Moment hierarchy for the spin-1/2 Heisenberg model on the bond-decorated hyperhoneycomb lattice, J = (1, 0.5)

Spins 1/2 sit on the infinite hyperhoneycomb lattice with an extra site on every bond. Its 3D cell has ten sites (A1 to A4, B1, B2, C1 to C4), and C1(0,−1,0) is C1 shifted by (0,−1,0) cells. Each cell's twelve bonds form two symmetry classes:
class 1, J₁ = 1: A1–B1, A2–B2, A3–B1, A4–B2 (making three-site paths)
class 2, J₂ = 0.5: A1–C1, A1–C2, A2–C1(0,−1,0), A2–C2, A3–C3(0,0,1), A3–C4(−1,0,1), A4–C3, A4–C4 (making chains)
H = Σ J Sᵢ·Sⱼ counts each bond once, with ħ = 1. Bound the ground-state energy per site, e.

Bounds and proved ranges are rounded outwards (lower ends down, upper ends up), and a tiny safety margin can shift even round values. Gaps and percentages come from the printed numbers.

Let c₁, c₂ be the means of ⟨S·S⟩ over each class. Then e = 0.4 c₁ + 0.4 c₂. Squares give a first bound. Their four-spin terms cancel by S×S = iS, and an unbonded pair is given its extreme S·S.
Let S be A1's spin, and L₁ the spin of B1 and L₂ the sum over C1, C2. For U = −2.1 S − 0.5 L₁ − 0.4 L₂ + iS×(L₁ + 0.8 L₂) and V = 1.1 + S·(L₁ + 0.8 L₂),
  0 ≤ U†·U + V² = 4.5175 + 6.5 S·L₁ + 5.52 S·L₂ + L₁² + 1.6 L₁·L₂ + 0.64 L₂².
On average S·L₁ = c₁, S·L₂ = 2c₂, L₁² = 0.75, L₁·L₂ ≤ 0.5 and L₂² ≤ 2, so 6.5 c₁ + 11.04 c₂ ≥ −7.3475.
Let S be B1's spin, and L₁ the sum over A1, A3. For U = −2S − 0.5 L₁ + iS×L₁ and V = 1 + S·L₁,
  0 ≤ U†·U + V² = 4 + 6S·L₁ + L₁².
On average S·L₁ = 2c₁ and L₁² ≤ 2, so 12c₁ ≥ −6.
Multiplying by 0.03623 and 0.01371 and adding gives e ≥ −0.34846 + R, with the remainder R = −0.00002 c₁ + 0.00003 c₂ (rounded away from zero). Since c₁ ≤ 1/4 and c₂ ≥ −3/4, R ≥ −0.00003. So e ≥ −0.3485.

Any state bounds e from above. These repeat a unit along the given cell vectors, perhaps with commuting or disjoint gates on top, so that interval arithmetic can evaluate them on the infinite lattice.
optimized unit | repeated by | e ≤
ten unentangled spins | (1,0,0) (0,1,0) (0,0,1) | −0.2 + 10⁻⁶
ten spins with 12 commuting gates exp(−iθSᶻSᶻ), one a bond, in local axes | (1,0,0) (0,1,0) (0,0,1) | −0.3009
one 10-site cluster | (1,0,0) (0,1,0) (0,0,1) | −0.3026
two 10-site clusters joined by four 4-site gates | (1,1,0) (1,0,−1) (1,−1,0) | −0.3157

The matrix ⟨P†Q⟩ over any list of operators is positive semidefinite in every state. A ground state averaged over symmetries keeps its energy, so entries can be equated under translations and 16 point operations, and many vanish or coincide by spin symmetries and time reversal. Optimizing over the remaining entries, or moments, is a semidefinite program, whose dual certificate is verified in interval arithmetic. Lists are centred on A1, B1 and C1, with 1 included, and reach is the sum of an operator's sites' distances from the centre, in bonds. For example, with A1, B1, C1 as sites 0 to 2, the matrix's real part, summed over components, includes
P \ Q | S₀ | S₁ | S₂ | iS₀×S₁ | iS₀×S₂
S₀ | 3/4 | c₁ | c₂ | −c₁ | −c₂
S₁ | c₁ | 3/4 | ⟨S₁·S₂⟩ | c₁ | 0
S₂ | c₂ | ⟨S₁·S₂⟩ | 3/4 | 0 | c₂
iS₀×S₁ | −c₁ | c₁ | 0 | 3/8 − (1/2)c₁ | (1/2)⟨S₁·S₂⟩
iS₀×S₂ | −c₂ | 0 | c₂ | (1/2)⟨S₁·S₂⟩ | 3/8 − (1/2)c₂

rung | operators added (how many at each centre) | moments | e ≥ | relative gap to −0.3157 | uncertified c₁, c₂ | seconds
1 | Sᵢ to reach 1 (4+3+3) | 6 | −0.6001 | 90% | −0.75, −0.75 | <0.1
2 | Sᵢ to reach 8 (91+91+91) | 318 | −0.6001 | 90% | −0.75, −0.75 | 0.3
3 | Sᵢ·Sⱼ on bonds to reach 9 (30+26+26) | 403 | −0.4276 | 35% | −0.58, −0.49 | 0.5
4 | Sᵢ×Sⱼ on bonds to reach 9 (30+26+26) | 573 | −0.3385 | 7.2% | −0.47, −0.38 | 0.9
5 | rank-2 SᵢSⱼ on bonds to reach 9 (30+26+26) | 573 | −0.3385 | 7.2% | −0.47, −0.38 | 1
6 | products of spins two steps apart to reach 4 (36+33+33) | 897 | −0.3310 | 4.8% | −0.46, −0.37 | 2
7 | three-spin products to reach 3 (24+20+20) | 1370 | −0.3241 | 2.7% | −0.46, −0.35 | 3
8 | Sᵢ·Sⱼ on bonds to reach 13 (66+58+58); Sᵢ×Sⱼ on bonds to reach 15 (90+90+90); rank-2 SᵢSⱼ on bonds to reach 13 (66+58+58); products of spins two steps apart to reach 10 (153+141+141); three-spin products to reach 8 (60+44+44) | 4322 | −0.3236 | 2.5% | −0.46, −0.35 | 45
Rank 2 is the symmetric traceless part of the tensor product, and pairs two steps apart get all three products. Three-spin products live on connected triples, as Sᵢ(Sⱼ·Sₖ) and Sᵢ·(Sⱼ×Sₖ). The levels of a two-arm star require c₁ + c₂ ≥ −1, but rungs 1, 2 and 3 have −1.50, −1.50 and −1.07. Rung 4 has −0.85.

Starting from rung 7's −0.3241, each group of operators is either dropped or extended by one shell, and the extensions' gains were used to choose rung 8:
operators | e ≥ if dropped | next reach (how many) | moments | e ≥ if extended
Sᵢ | −0.3260 | not run | – | –
Sᵢ·Sⱼ on bonds | −0.3242 | 11 (42+42+42) | 1467 | −0.3241
Sᵢ×Sⱼ on bonds | −0.3277 | 11 (42+42+42) | 1562 | −0.3240
rank-2 SᵢSⱼ on bonds | −0.3241 | 11 (42+42+42) | 1659 | −0.3241
products of spins two steps apart | −0.3249 | 6 (63+57+57) | 1576 | −0.3240
three-spin products | −0.3310 | 5 (24+28+28) | 1465 | −0.3241
Dropping three-spin products costs most, 0.0069 or 82% of that rung's gap. Adding Sᵢ·Sⱼ on bonds gained 0.1725 at first, but only 0.0001 of that is lost by dropping them now.

Rung 8 raises the −0.3485 worked out above to −0.3236, with a separate certificate that isn't printed. So −0.3236 ≤ e ≤ −0.3157, which is 0.1157 to 0.1236 below the unentangled state's −0.2. Quantum Monte Carlo on 1440 sites at temperature 1/40 gives an uncertified −0.3177 ± 0.0001, 75% of the way from the lower bound to the upper. Minimizing and maximizing a mean under rung 7 and e ≤ −0.3157 bounds it too.
symmetry-averaged mean | rung 8, uncertified | best trial state | proved range
c₁ | −0.456 | −0.453 | −0.494 to −0.390
c₂ | −0.353 | −0.336 | −0.399 to −0.295
S·S on A1–A2 (2 steps) | 0.139 | not run | 0.018 to 0.207
S·S on A1–A3 (2 steps) | 0.206 | not run | 0.113 to 0.248
S·S on A1–B2 (3 steps) | −0.112 | not run | −0.231 to 0.016
S·S on A1–C1(0,−1,0) (3 steps) | −0.150 | not run | −0.278 to 0.095
S·S on A1–A4 (4 steps) | 0.117 | not run | not run

At other values of the spin S, rung 7 and a state with commuting gates, its repeating unit and angles chosen afresh for each row, give these bounds, beside the rung's uncertified means, all divided by S²:
S | e/S² ≥ | e/S² ≤ | relative gap | c₁ | c₂ | S·S on A1–A2
1 | −1.0441 | −0.9837 | 6.1% | −1.41 | −1.20 | 0.69
3/2 | −0.9585 | −0.9188 | 4.3% | −1.26 | −1.13 | 0.77
2 | −0.9170 | −0.8877 | 3.3% | −1.19 | −1.10 | 0.82
5/2 | −0.8926 | −0.8694 | 2.7% | −1.15 | −1.08 | 0.85
3 | −0.8766 | −0.8575 | 2.2% | −1.13 | −1.06 | 0.88